Intermediate Hamiltonians for a double Gaussian well in two dimensions

In the continuum in two dimensions, H = −∇² + V(r) (ħ = 1, mass ½), with V(r) = −15e^(−r²) + 100e^(−4r²). Bound the lowest level E with m = 0, by splitting off a solvable Coulomb Hamiltonian H₀ and projecting the rest on N functions. Errors, in brackets, are relative to the binding energy.

Bounds are rounded outwards (lower ones down, upper ones up), and the Sturmians' κ and Z in the safe direction. Errors come from the printed numbers.

Write H = H₀ + W with W > 0. By Cauchy–Schwarz, W ≥ Σ|i⟩(B⁻¹)ᵢⱼ⟨j| for any N functions, where Bᵢⱼ = ⟨i|1/W|j⟩. Bazley takes H₀'s lowest eigenstates, so the levels are bounded below by those of an N×N matrix, but capped at the first level of H₀ that is left out. Ritz's upper bound uses ⟨i|W|j⟩ in place of B⁻¹. Integrals and eigenvalues are enclosed in interval arithmetic, and errors are measured from the middle of a validated node count's interval. The tables give that matrix's lowest eigenvalue, the cap, and the resulting bounds.

For m = 0, −0.3060 < E < −0.3059. The base potential −4.4/r leaves W = 4.4/r − 15e^(−r²) + 100e^(−4r²). H₀'s levels begin −19.36, −484/225 and −0.7744, and its first two reduced radial functions are √r e^(−22r/5) and (1 − 44r/15)√r e^(−22r/15). In the first, ⟨1/W⟩ ≈ 0.01963568, whose inverse 50.9277 replaces ⟨W⟩ ≈ 103.481. For N = 2, with normalized functions, B ≈ [[0.0196357, −0.0562421], [−0.0562421, 0.924015]] and B⁻¹ ≈ [[61.6812, 3.75435], [3.75435, 1.31075]].
N | matrix's lowest | cap | lower | Ritz
1 | 31.57 | −484/225 | −2.16 (606%) | 84.2 (27600%)
2 | −1.1645 | −0.7744 | −1.165 (281%) | 0.669 (319%)
3 | −1.1608 | −484/1225 | −1.161 (279%) | −0.010 (97%)
4 | −1.1585 | −484/2025 | −1.159 (279%) | −0.015 (95%)
6 | −1.1565 | −484/4225 | −1.157 (278%) | −0.020 (93%)
The cap sets the lower bound on E at N = 1.

The deeper base −8.8/r, tuned for N = 6, has the levels −77.44, −1936/225 and −3.0976. In its lowest state, ⟨1/W⟩ ≈ 0.00598707, whose inverse 167.027 replaces ⟨W⟩ ≈ 233.266. For N = 2, with normalized functions, B ≈ [[0.005987071, −0.001747299], [−0.001747299, 0.1046074]] and B⁻¹ ≈ [[167.845, 2.80358], [2.80358, 9.60638]].
N | matrix's lowest | cap | lower | Ritz
1 | 89.59 | −1936/225 | −8.61 (2710%) | 156 (51100%)
2 | 0.914 | −3.0976 | −3.10 (913%) | 14.5 (4840%)
3 | −0.4703 | −1936/1225 | −1.59 (420%) | −0.171 (44%)
4 | −0.4703 | −1936/2025 | −0.957 (213%) | −0.175 (43%)
6 | −0.4714 | −1936/4225 | −0.472 (54%) | −0.193 (37%)
The cap sets the lower bound on E at N = 1, 2, 3 and 4.

Bound Coulomb states are not complete, but the Sturmians Sₙ, which are √r e^(−κr) times Laguerre polynomials orthonormal in the weight 1/r, are. With a base −Z/r, they make H₀ + κ² diagonal, with entries 2κ(n + 0.5) − Z for n = 0, 1, …. Projecting W on Sₙ/r then proves E ≥ −κ² if that diagonal plus B⁻¹ is positive, and no omitted entry is negative. Any Z ≥ 4.1 keeps W positive, and Z is taken about as large as the omitted entries allow. The Ritz column uses its own κ, at which −κ² is its result. For N = 1, κ = 1.467 and Z = 4.4 give the entries −2.933 and 0.001, and B⁻¹ ≈ 5.64884 lifts the first to 2.7. For N = 2, κ = 0.996 and Z = 4.97 give the entries −3.974, −1.982 and 0.01. Then B ≈ [[0.1730626, −0.1282989], [−0.1282989, 0.2940434]], and the sum [[4.56699, 3.72666], [3.72666, 3.04490]] has determinant 0.018.
N | κ | Z | lower | Sturmian Ritz | time
1 | 1.467 | 4.4 | −2.16 (606%) | none found | 0.1 s
2 | 0.996 | 4.97 | −0.993 (225%) | none found | 0.3 s
3 | 0.852 | 5.9 | −0.726 (137%) | none found | 0.4 s
4 | 0.767 | 6.8 | −0.589 (93%) | none found | 0.6 s
6 | 0.668 | 8.6 | −0.447 (46%) | none found | 1 s
From below, six Sturmians beat the best result with six bound states.